Ground state of a quantum graph with four independent loops and five Dirichlet ends

The wires are AB, AD, AH, BC, BE, CF, CJ, DG, DJ, FI, GH, HJ, IJ, EO, EO, FO, GO, IO of length 1. On each, the Hamiltonian is −d²/dx². At an end marked O, ψ = 0. At the vertices A to J, ψ is continuous and its outgoing slopes add up to zero. Bound the lowest level λ₁.

Bounds are rounded outwards (lower ones down, upper ones up), and the tabulated energies are rounded up. Gaps come from the printed bounds.

The total length is 18, and every point has two routes to O that share no wire, so rearrangement onto an interval gives λ₁ ≥ π²/324 ≥ 0.0304.

The torsion function w solves −w″ = 1. Its vertex values, named after the vertices, obey Σ(own − neighbour's)/ℓ = Σℓ/2, summed over a vertex's wires, of lengths ℓ:

6A − 2B − 2D − 2H = 3
−2A + 6B − 2C − 2E = 3
−2B + 6C − 2F − 2J = 3
−2A + 6D − 2G − 2J = 3
−2B + 6E = 3
−2C + 6F − 2I = 3
−2D + 6G − 2H = 3
−2A − 2G + 6H − 2J = 3
−2F + 6I − 2J = 3
−C − D − H − I + 4J = 2

So (A, B, C, D, E, F, G, H, I, J) = (3601, 2946, 3059, 3480, 1281, 2011, 2619, 3480, 2077, 3323)/598.

wire | ℓ | w, with x from the first end | maximum | ∫w | ∫w²
AB | 1 | 277/46 − 178x/299 − x²/2 | 277/46 at A | 5.5574 | 30.986
AD | 1 | 277/46 + 89x/299 − x²/2 | 6.066 at x = 89/299 | 6.0039 | 36.052
AH | 1 | 277/46 + 89x/299 − x²/2 | 6.066 at x = 89/299 | 6.0039 | 36.052
BC | 1 | 1473/299 + 206x/299 − x²/2 | 5.164 at x = 206/299 | 5.1042 | 26.058
BE | 1 | 1473/299 − 683x/299 − x²/2 | 4.926 at B | 3.6176 | 13.735
CF | 1 | 133/26 − 749x/598 − x²/2 | 133/26 at C | 4.3225 | 18.941
CJ | 1 | 133/26 + 563x/598 − x²/2 | 5.559 at x = 563/598 | 5.4195 | 29.388
DG | 1 | 1740/299 − 281x/299 − x²/2 | 5.819 at D | 5.1828 | 27.036
DJ | 1 | 1740/299 + 71x/299 − x²/2 | 5.848 at x = 71/299 | 5.7715 | 33.317
FI | 1 | 2011/598 + 365x/598 − x²/2 | 3.549 at x = 365/598 | 3.5014 | 12.262
GH | 1 | 2619/598 + 580x/299 − x²/2 | 5.819 at H | 5.1828 | 27.036
HJ | 1 | 1740/299 + 71x/299 − x²/2 | 5.848 at x = 71/299 | 5.7715 | 33.317
IJ | 1 | 2077/598 + 1545x/598 − x²/2 | 5.557 at J | 4.5984 | 21.508
EO | 1 | 1281/598 − 491x/299 − x²/2 | 2.142 at E | 1.1544 | 1.716
EO | 1 | 1281/598 − 491x/299 − x²/2 | 2.142 at E | 1.1544 | 1.716
FO | 1 | 2011/598 − 856x/299 − x²/2 | 3.363 at F | 1.7648 | 4.058
GO | 1 | 2619/598 − 1160x/299 − x²/2 | 4.380 at G | 2.2731 | 6.767
IO | 1 | 2077/598 − 889x/299 − x²/2 | 3.473 at I | 1.8200 | 4.319

For a positive function, the least value of −w″/w is a lower bound (Barta), so λ₁ ≥ 1/max w ≥ 0.1648. As a trial state, w gives λ₁ ≤ ∫w/∫w² ≈ 74.204/364.26, at most 0.2038.

Grounding one more vertex (ψ = 0 there) gives a lowest level of at most λ₂. The new torsion function peaks at 2.820 for A, 3.647 for B, 3.677 for C, 2.901 for D, 5.395 for E, 4.945 for F, 3.694 for G, 2.901 for H, 4.761 for I and 2.656 for J. With J grounded it has A = 500/191, B = 915/382, C = 338/191, D = 378/191, E = 248/191, F = 270/191, G = 695/382, H = 378/191, I = 371/382 and peaks on AB, so Barta gives λ₂ ≥ 0.376.

The energy of w is 74.204/364.26 ≈ 0.2037, and its variance is 18/364.26 − 0.2037² ≈ 0.00792. Temple's bound is 0.2037 − 0.00792/(0.376 − 0.2037), so λ₁ ≥ 0.1577, no better than Barta's 0.1648. Each further step solves −v″ = w and replaces w by v. The table gives its energy and variance, and Temple's bound both with λ₂ ≥ 0.376 and with λ₂ ≥ 0.955, which an exact count of levels proves.

step | upper | variance | lower, with 0.376 | with 0.955 | smaller gap/upper | time so far
1 | 0.20371 | 0.00792 | 0.1577 | 0.1931 | 5.2% | <1 ms
2 | 0.20093957 | 6.152×10⁻⁵ | 0.200588 | 0.200857 | 0.041% | 3 ms
3 | 0.2008806 | 1.87×10⁻⁶ | 0.2008699 | 0.2008781 | 0.0012% | 5 ms
4 | 0.200878352 | 7.7×10⁻⁸ | 0.20087791 | 0.20087824 | 5.6×10⁻⁵% | 8 ms